Casimir bounds for spins 1 on a square gyrobicupola

All 16 sites have spin s = 1. H = Σ J Sᵢ·Sⱼ over 32 bonds:
J = 2 on 9–10, 9–12, 10–11, 11–12, 13–14, 13–16, 14–15, 15–16
J = 1 on the path 1–2–…–8, 1–8, 1–9, 1–16, 2–9, 2–13, 3–10, 3–13, 4–10, 4–14, 5–11, 5–14, 6–11, 6–15, 7–12, 7–15, 8–12, 8–16
Bound E₀, the lowest of its 4.3×10⁷ energies, by splitting H into solvable pieces.

Bounds are rounded outwards (lower ones down, upper ones up). Gaps, the slack and its shares come from the printed numbers.

If H is a sum of pieces, E₀ is at least the sum of their lowest eigenvalues. S(A) sums the spins on the sites A, so S(A)² = Σ s(s+1) + 2Σ Sᵢ·Sⱼ. Two such spins of sizes a and b, coupled to c (written a ⊗ b → c), have S(A)·S(B) = [c(c+1) − a(a+1) − b(b+1)]/2. Images are under the 16 symmetries generated by (2 8)(3 7)(4 6)(9 16)(10 15)(11 14)(12 13) and (1 2)(3 8)(4 7)(5 6)(10 12)(13 16)(14 15).

Minimizing each bond, E₀ ≥ −24×1×(1 + 1) − 8×2×1×(1 + 1) = −80. That would need S₁·S(2,8,9,16) = −4×2 = −8, below its minimum −5.

A star is a site with some of its neighbours. A linear program shares the couplings among stars:
  S₉·S(1,2,10,12) ≥ −1×(4 + 1) = −5 [8 images]
  0.5 S₁·S(2,8) ≥ −0.5×1×(2 + 1) = −1.5 [8 images]
Pairs in several pieces get their full J: 2×0.5 = 1 on 1–2; 2×1 = 2 on 9–10 (and pairs equivalent by symmetry). So E₀ ≥ −8×5 − 8×1.5 = −52. No weights do better: ⟨Sᵢ·Sⱼ⟩ = −1.5 on 1–2, 9–10; −1 on 1–9 (and images) obeys all such inequalities at this energy. But it makes S(1,2,9)² = 6 + 2×(−1.5 − 2×1) = −1, below its minimum 0.

Adding triangles:
  0.5 S(1,2,9)² ≥ 0 [8 images]
  S₉·S(10,12) ≥ −1×(2 + 1) = −3 [8 images]
Pairs in several pieces get their full J: 2×1 = 2 on 9–10 (and pairs equivalent by symmetry). Subtract the squares' s(s+1) terms, 12×2 = 24. So E₀ ≥ −8×3 − 24 = −48. Bicliques such as S(1,12)·S(8,9) gain nothing.

S(A)², S(B)² and S(A)·S(B) commute, so mixed pieces are solvable too, bonded or not:
  −(6/151) S₁·S(3,9,10,12,13) + (3/302) S(3,9,10,12,13)² is least at 1 ⊗ 2 → 3: −(6/151)×2 + (3/302)×6 = −3/151 [16 images]
  −(6/151) S(1,2)·S(13,14,15,16) + (6/151) S(13,14,15,16)² is least at 2 ⊗ 1 → 3: −(6/151)×2 + (6/151)×2 = 0 [8 images]
  −(3/151) S(1,9)·S(3,13,15,16) + (1/302) S(1,9)² + (3/302) S(3,13,15,16)² is least at 2 ⊗ 2 → 4: −(3/151)×4 + (1/302)×6 + (3/302)×6 = 0 [16 images]
  (54/151) S₁·S(2,8,9,16) + (9/151) S(2,8,9,16)² is least at 1 ⊗ 3 → 2: (54/151)×(−4) + (9/151)×12 = −108/151 [8 images]
  −(15/151) S(1,2)·S(9,10,12) + (5/151) S(1,2)² + (5/151) S(9,10,12)² is least at 2 ⊗ 3 → 5: −(15/151)×6 + (5/151)×6 + (5/151)×12 = 0 [8 images]
  (102/151) S₉·S(1,2,10,12) + (27/302) S(1,2,10,12)² is least at 1 ⊗ 3 → 2: (102/151)×(−4) + (27/302)×12 = −246/151 [8 images]
  −(9/151) S(9,10)·S(2,3,13) + (3/151) S(9,10)² + (3/151) S(2,3,13)² is least at 2 ⊗ 3 → 5: −(9/151)×6 + (3/151)×6 + (3/151)×12 = 0 [8 images]
  −(146/151) S₉·S₁₁ ≥ −(146/151)×1×1 = −146/151; likewise S₁₀·S₁₂, S₁₃·S₁₅ and S₁₄·S₁₆
Pairs in several pieces get their full J: 2×54/151 + 27/151 + 10/151 + 6/151 = 1 on 1–2; 18/151 − 2×3/151 − 2×6/151 = 0 on 1–3; 102/151 + 54/151 + 18/151 + 6/151 + 3×3/151 + 1/151 − 3/151 − 2×6/151 − 9/151 − 15/151 = 1 on 1–9; 27/151 + 3/151 − 3/151 − 2×6/151 − 15/151 = 0 on 1–10; 2×3/151 − 6/151 = 0 on 1–11; 27/151 + 18/151 + 3/151 − 2×3/151 − 3×6/151 − 9/151 − 15/151 = 0 on 1–12; 2×102/151 + 4×12/151 + 2×10/151 + 6/151 + 8×3/151 = 2 on 9–10; 2×27/151 + 4×12/151 + 2×10/151 + 8×3/151 − 146/151 = 0 on 9–11; 18/151 + 4×3/151 − 4×3/151 − 2×9/151 = 0 on 9–13; 2×3/151 − 2×3/151 = 0 on 9–14 (and pairs equivalent by symmetry). Subtract the squares' s(s+1) terms, (1464/151)×2 = 2928/151. So E₀ ≥ −16×3/151 − 8×108/151 − 8×246/151 − 4×146/151 − 2928/151 = −6392/151.

Any state's mean energy bounds E₀ from above. A collinear state with 4, 8, 9, 11, 13, 15 down frustrates 1–2, 1–16, 2–3, 3–10, 5–6, 5–14, 6–7, 7–12 and gives −8×2 − 16×1 + 8×1 = −24. In a coupled state Sᵢ acts as gᵢS(A) (projection theorem), with g = 1 at first. Joining A to B adds the energy K times the product S(A)·S(B), where K = Σ J gᵢgⱼ over the bonds between them:
  Align S(1,3) to 2: g = 1/2.
  Align S(6,8) to 2: g = 1/2.
  Align S(9,11) to 2: g = 1/2.
  Align S(10,12) to 2: g = 1/2.
  Align S(13,15) to 2: g = 1/2.
  Align S(14,16) to 2: g = 1/2.
  S(1,3) with S₂, 2 ⊗ 1 → 1: product (2 − 6 − 2)/2 = −3, K = 2×1×(1/2) = 1, energy −3; g scales by (6 − 3)/2 = 3/2 and −1/2.
  S(1,2,3) with S₅, 1 ⊗ 1 → 2: product (6 − 2 − 2)/2 = 1, K = 0, energy 0; g scales by 1/2 and 1/2.
  S(6,8) with S₇, 2 ⊗ 1 → 1: product (2 − 6 − 2)/2 = −3, K = 2×1×(1/2) = 1, energy −3; g scales by (6 − 3)/2 = 3/2 and −1/2.
  S(1,2,3,5) with S₄, 2 ⊗ 1 → 1: product (2 − 6 − 2)/2 = −3, K = 1×(3/8) + 1×(1/2) = 0.875, energy −2.625; g scales by (6 − 3)/2 = 3/2 and −1/2.
  S(13,15) with S(14,16), 2 ⊗ 2 → 0: product (0 − 6 − 6)/2 = −6, K = 4×2×(1/2)×(1/2) = 2, energy −12.
  S(1…5) with S(6,7,8), 1 ⊗ 1 → 0: product (0 − 2 − 2)/2 = −2, K = 1×(9/16)×(3/4) + 1×(3/4)×(3/4) = 63/64, energy −63/32.
  S(9,11) with S(10,12), 2 ⊗ 2 → 0: product (0 − 6 − 6)/2 = −6, K = 4×2×(1/2)×(1/2) = 2, energy −12.
So E₀ ≤ −2×3 − 2.625 − 2×12 − 63/32 = −1107/32, with S = 0.

method | certified E₀ | relative gap to −37.547
32 bonds | ≥ −80.000 | 113%
+ 176 stars | ≥ −52.000 | 38%
+ 8 triangles | ≥ −48.000 | 28%
+ 10 bicliques | ≥ −48.000 | 28%
76 pieces as above | ≥ −42.332 | 13%
best mixed pieces found on pairs, ≤ 6 connected sites, stars or bicliques (0.1 s) | ≥ −42.325 | 13%
SDP, ⟨O†O⟩ ≥ 0 for O linear in the spins (12 moments, <0.1 s) | ≥ −56.001 | 49%
SDP, O quadratic (518 moments, 1 s) | ≥ −38.811 | 3.4%
collinear | ≤ −24.000 | 36%
coupled | ≤ −34.593 | 7.9%
matrix-product state (80 multiplets kept, S = 0, 3 s) | ≤ −37.547 | 0

Uncertified ⟨Sᵢ·Sⱼ⟩, averaged over images, in the matrix-product state (coupled state in brackets): −1.206 (−1.324) on 1–2, −0.331 (0.000) on 1–9, −1.413 (−1.500) on 9–10. The last split's slack, −37.547 + 42.332 = 4.785, divides among its pieces by how far their means in that state (from unrounded correlations) exceed their minima:
piece | mean | minimum | share with images
(54/151) S₁·S(2,8,9,16) + (9/151) S(2,8,9,16)² | −0.575 | −108/151 | 23%
(102/151) S₉·S(1,2,10,12) + (27/302) S(1,2,10,12)² | −1.508 | −246/151 | 20%
−(15/151) S(1,2)·S(9,10,12) + (5/151) S(1,2)² + (5/151) S(9,10,12)² | 0.097 | 0 | 16%
−(9/151) S(9,10)·S(2,3,13) + (3/151) S(9,10)² + (3/151) S(2,3,13)² | 0.075 | 0 | 13%
−(6/151) S₁·S(3,9,10,12,13) + (3/302) S(3,9,10,12,13)² | 0.013 | −3/151 | 11%
−(3/151) S(1,9)·S(3,13,15,16) + (1/302) S(1,9)² + (3/302) S(3,13,15,16)² | 0.028 | 0 | 9%
−(6/151) S(1,2)·S(13,14,15,16) + (6/151) S(13,14,15,16)² | 0.029 | 0 | 5%
−(146/151) S₉·S₁₁ | −0.940 | −146/151 | 2%
Rounding makes the shares total 99%.